Three proposed lower bounds for masses 9, 1 and 4 and charges −1, −1/2 and 8

In the 3D continuum (ħ = 1), three particles with masses 9, 1 and 4 and charges −1, −1/2 and 8 have
H = p₁²/18 + p₂²/2 + p₃²/8 + 1/(2r₁₂) − 8/r₁₃ − 4/r₂₃.
E is the bottom of the spectrum at zero total momentum.
Test these claims.
(a) With reduced masses the bare state is exp(−288r₁₃/13 − 3.2r₂₃), where ⟨r₁₂⟩ ≤ 0.4752. Bazley's projection gives E ≥ −6176/65 + min((1/2)/0.4752, 4.8).
(b) Particle 1 has at least −1152/13, and screens particle 2's attraction from 4 to 7/2, so E ≥ −1152/13 − 0.8·(7/2)²/2.
(c) p₃² = (p₁ + p₂)² ≤ 2p₁² + 2p₂² decouples the particles, with masses 18/11 and 2/3. Dropping the repulsion, E ≥ −(18/11)·8²/2 − (2/3)·4²/2.

Final and intermediate bounds are rounded outwards (lower ones down, upper ones up) unless marked otherwise, with their coefficients rounded in the safe direction and the masses around a fixed centre up. The gap comes from the printed bounds.

1. A trial state. Any state's mean energy bounds E from above. Put r₁₂ = x + y, r₁₃ = x + z, r₂₃ = y + z, with volume r₁₂r₁₃r₂₃ dx dy dz. For the weight exp(−αx − βy − γz), let Π = αβγ. In units of 1/Π³, the overlap (the integral of 1) is 2(α + β + γ)(αβ + αγ + βγ) − 4Π, and the integral of 1/r₁₂ is 2α²β² + (α + β + γ)Π. By parts, ψ = e^(−F) has ⟨p²⟩ = ⟨∇²F⟩/2. Take ψ = exp(−r₁₂/2 − 7r₁₃ − r₂₃/2).
ψ² has (α, β, γ) = (15, 2, 15), Π = 450 and overlap 2·32·285 − 4·450 = 16440. 1/r₁₂ gives 2·30² + 14400 = 16200, 1/r₁₃ gives 2·225² + 14400 = 115650 and 1/r₂₃ gives 2·30² + 14400 = 16200.
Then p₁² gives (1/2)·16200 + 7·115650 = 817650, p₂² gives (1/2)·16200 + (1/2)·16200 = 16200 and p₃² gives 7·115650 + (1/2)·16200 = 817650. The kinetic energy is (1/18)·817650 + (1/2)·16200 + (1/8)·817650 = 622925/4 and the net attraction is −(1/2)·16200 + 8·115650 + 4·16200 = 981900.
Multiplying the exponents by λ gives ⟨H⟩ ≤ 9.47271λ² − 59.7262λ. At λ ≈ 3.153, E ≤ −59.7262²/(4·9.47271) ≤ −94.144.

2. A bound that holds. Since p₃² = (p₁ + p₂)² = 0.7p₁² − 7p₂²/3 + (10/3)(0.3p₁ + p₂)², the kinetic energy is at least that of masses 3.50 and 2.4 around a fixed centre. Without 1/(2r₁₂) the ground state is exp(−28r₁₃ − 9.6r₂₃), at −112 − 19.2 = −131.2, and the next level is 14.4 higher. The bare ground state has ⟨r₁₂⟩ = 3/56 + 3/19.2 − (3·28² + 7·28·9.6 + 3·9.6²)/(2·37.6³) ≤ 0.1674, so by Cauchy–Schwarz 1/(2r₁₂) is at least (1/2)/0.1674 times its projector. That lifts this one state and leaves the next level where it is.
E ≥ −131.2 + min((1/2)/0.1674, 14.4) ≥ −128.214.

3. The claims.
(a) comes to −93.964 (rounded down), and is false: the trial state lies at least 0.18 below it. That state isn't an eigenfunction without repulsion. The term (1/4)p₁·p₂ takes both signs, and a correlated state can make it negative.
(b) comes to −93.516 (rounded down), and is false: the trial state lies at least 0.628 below it. By Newton's theorem 1/(2r₂₃) is the most that a spherical cloud can repel, so this is an upper bound.
(c) comes to −57.697 (rounded down), and is false: the trial state lies at least 36.447 below it. That raises the kinetic energy, where a lower bound has to lower it.

Result: −128.214 ≤ E ≤ −94.144. The gap is 36.2% of the trial state's total binding, 94.144.